Free energy of the three-state Potts antiferromagnet on the quartz net with two types of bond

The infinite quartz net has sites A, B and C in each cell (x,y,z). With a bare letter meaning cell 0, the bonds of type 1 are the translates of A–B(−1,0,0), A–C(−1,0,−1) and B–C; those of type 2 are the translates of A–B, A–C(0,−1,−1) and B–C(0,−1,0). Each site has one of the colours a, b, c, and δᵢⱼ is 1 for equal colours and 0 otherwise. The Boltzmann weight has a factor (1/8)^δᵢⱼ for each bond of type 1 and (7/8)^δᵢⱼ for each bond of type 2. Z sums these weights on a box of N sites with free boundaries. Bound p = lim (ln Z)/N, which is −βf per site.

Bounds are rounded outwards (lower ones down, upper ones up). Gaps and percentages come from the printed numbers.

Label sublattices by z mod 2, and give the states a, b, c independent probabilities (18/37, 18/37, 1/37) on A₀, B₁ and C₀; (1/10, 1/10, 4/5) on A₁, B₀ and C₁. By Gibbs–Bogoliubov, p is at least any state's entropy plus its mean log weight, here 0.7188 + (22/185) ln(1/8) + (22/185) ln(7/8), so p ≥ 0.4556.

Order the sites by z, then y, then x, then letter, and write the weight as a product of one factor W per site, which depends on that site and on a few earlier ones, its shield. Summing over the last site turns its W into a number R(shield), and so on backwards, so each site multiplies Z by between min R and max R. Moving a positive factor from some sites in one W to their translates in another leaves p unchanged, and can make R more even. Each site is numbered 0, and its shield 1, 2, … is the first k of its list, but always includes those before the semicolon, with which it interacts.
A: B(−1,0,0), C(−1,0,−1), C(0,−1,−1); C(0,0,−1), C(0,−1,0), C(1,−1,−1), C(1,−1,0), C(1,0,−1), C(0,1,−1)
B: A, C(0,−1,0); C(0,0,−1), C(1,−1,−1), C(1,−1,0), C(1,0,−1), C(0,1,−1), C(−1,0,0), C(−1,1,−1)
C: B; C(1,−1,0), C(0,1,−1), C(−1,0,0), C(−1,1,−1), C(1,0,−1), C(0,−1,0), C(2,−1,0), C(0,0,−1)
Shield states are listed up to permuting the colours.

With nothing moved, only the sites that interact with site 0 matter.
A: W = (1/8)^(δ₀₁ + δ₀₂) · (7/8)^δ₀₃, so R(aaa) = 7/512 + 2 = 1031/512, R(aab) = 1/64 + 7/8 + 1 = 121/64, R(aba) = R(abb) = 7/64 + 1/8 + 1 = 79/64, R(abc) = 2×1/8 + 7/8 = 9/8.
B: W = (7/8)^(δ₀₁ + δ₀₂), so R(aa) = 49/64 + 2 = 177/64, R(ab) = 2×7/8 + 1 = 11/4.
C: W = (1/8)^δ₀₁, and R = 1/8 + 2 = 17/8 always.
Hence 9/8 × 11/4 × 17/8 ≤ e^(3p) ≤ 1031/512 × 177/64 × 17/8, and 0.627 ≤ p ≤ 0.824.

At k = 3, move factors from 1,2 of A to 0,3 of B.
A: W = (1/8)^(δ₀₁ + δ₀₂) · (7/8)^δ₀₃ · (3/5)^δ₁₂, so R(aaa) = 0.008 + 2×0.600 = 1.208, R(aab) = 0.009 + 0.525 + 0.600 = 1.134, R(aba) = R(abb) = 0.109 + 0.125 + 1 = 1.234, R(abc) = 2×0.125 + 0.875 = 1.125.
B: W = (7/8)^(δ₀₁ + δ₀₂) · (5/3)^δ₀₃, so R(aaa) = 245/192 + 2 = 629/192, R(aab) = 49/64 + 5/3 + 1 = 659/192, R(aba) = R(abb) = 35/24 + 7/8 + 1 = 10/3, R(abc) = 2×7/8 + 5/3 = 41/12.
C: W = (1/8)^δ₀₁, and R = 1/8 + 2 = 17/8 always.
Hence, rounding outwards, 1.125 × 629/192 × 17/8 ≤ e^(3p) ≤ 1.235 × 659/192 × 17/8, and 0.686 ≤ p ≤ 0.733.

At k = 4, move factors from 1,2 of A to 0,3 of B; 1,3 of A to 0,4 of B; 2,3 of A to 0,2 of C and 2,3 of B to 0,3 of C.
A: W = (1/8)^(δ₀₁ + δ₀₂) · (7/8)^δ₀₃ · (13/21)^δ₁₂ · (19/20)^(δ₁₃ + δ₂₃), so R(aaaa) = R(aaab) = 0.0076 + 2×0.5587 = 1.125, R(aaba) = R(aabb) = R(aabc) = 0.0097 + 0.5417 + 0.6190 ≈ 1.170, R(abca) = R(abcb) = R(abcc) = 2×0.125 + 0.875 = 1.125, and otherwise R = 1.173.
B: W = (7/8)^(δ₀₁ + δ₀₂) · (21/13)^δ₀₃ · (20/19)^δ₀₄ · (71/70)^δ₂₃, so R(aaaa) = 3.349, R(aaab) = 3.336, R(aaba) = 3.421, R(aabb) = 0.766 + 1.700 + 1 = 3.466, R(aabc) = 3.434, R(abaa) = 3.363, R(abab) = 1.4135 + 0.9211 + 1 ≈ 3.335, R(abac) = 3.341, R(abba) = 3.382, R(abbb) = 3.411, R(abbc) = 3.389, R(abca) = R(abcb) = 3.411, R(abcc) = 3.450.
C: W = (1/8)^δ₀₁ · (20/19)^δ₀₂ · (70/71)^δ₀₃, so R(aaaa) = R(aaab) = 0.130 + 2 = 2.130, R(aaba) = R(aabb) = R(aabc) = 0.131579 + 0.985915 + 1 ≈ 2.117, R(abaa) = R(abab) = R(abac) = 0.123 + 1.053 + 1 = 2.176, R(abba) = R(abbb) = R(abbc) = 0.125 + 1.038 + 1 = 2.163, R(abca) = R(abcb) = R(abcc) = 0.125 + 1.053 + 0.986 = 2.164.
Hence, rounding outwards, 1.125 × 3.334 × 2.117 ≤ e^(3p) ≤ 1.173 × 3.467 × 2.176, and 0.690 ≤ p ≤ 0.727.

Next, arbitrary moved factors are optimized for each side separately, the lower one by a local search. The upper bound is then the Markov entropy decomposition, which replaces the entropy per site by that of a site given its shield. Gaps are relative to Δ = p − 0.3610, the gain over uniformly random states, which is 0.350 at the midpoint of the best bounds.
k | shield states | p ≥ | p ≤ | gap/Δ | time
1 | 8 | 0.627 | 0.824 | 56% | 0.06 s
2 | 9 | 0.629 | 0.813 | 53% | 0.07 s
3 | 15 | 0.691 | 0.729 | 11% | 0.07 s
4 | 42 | 0.701 | 0.720 | 5.4% | 0.09 s
5 | 123 | 0.7073 | 0.7159 | 2.5% | 0.1 s
6 | 366 | 0.7090 | 0.7144 | 1.5% | 0.1 s
7 | 1,095 | 0.7099 | 0.7126 | 0.77% | 0.5 s
8 | 3,282 | 0.7105 | 0.7123 | 0.51% | 2 s
9 | 9,843 | 0.71081 | 0.71174 | 0.27% | 15 s

Adding C(0,0,−1) for B and C(0,1,−1) for C at k = 3 divides the gap by 4.8, while adding C(1,−1,0) for C at k = 2 removes 6.6% of it. The Bethe approximation, 0.71121, is not excluded by the bounds. At k = 6, the upper bound is 0.824 with nothing moved, no better with one-site factors, 0.7185 with pairs, 0.7145 with triples, still 0.7145 with four-site factors and 0.7144 with all.

The local distribution that attains the k = 9 upper bound has, uncertified, ⟨δᵢⱼ⟩ = 0.058 on type 1 and ⟨δᵢⱼ⟩ = 0.296 on type 2, against 0.119 and 0.119 in the product state. With the weight (7/8)^(δᵢⱼ) changed to w^(δᵢⱼ), the bounds on p are these.
w | product state ≥ | k = 6 ≥ | k = 6 ≤
2/3 | 0.428 | 0.626 | 0.650
4/5 | 0.445 | 0.680 | 0.691
5/6 | 0.450 | 0.6934 | 0.7014
7/8 | 0.455 | 0.7090 | 0.7144
10/11 | 0.460 | 0.7215 | 0.7252
8/7 | 0.527 | 0.7974 | 0.8026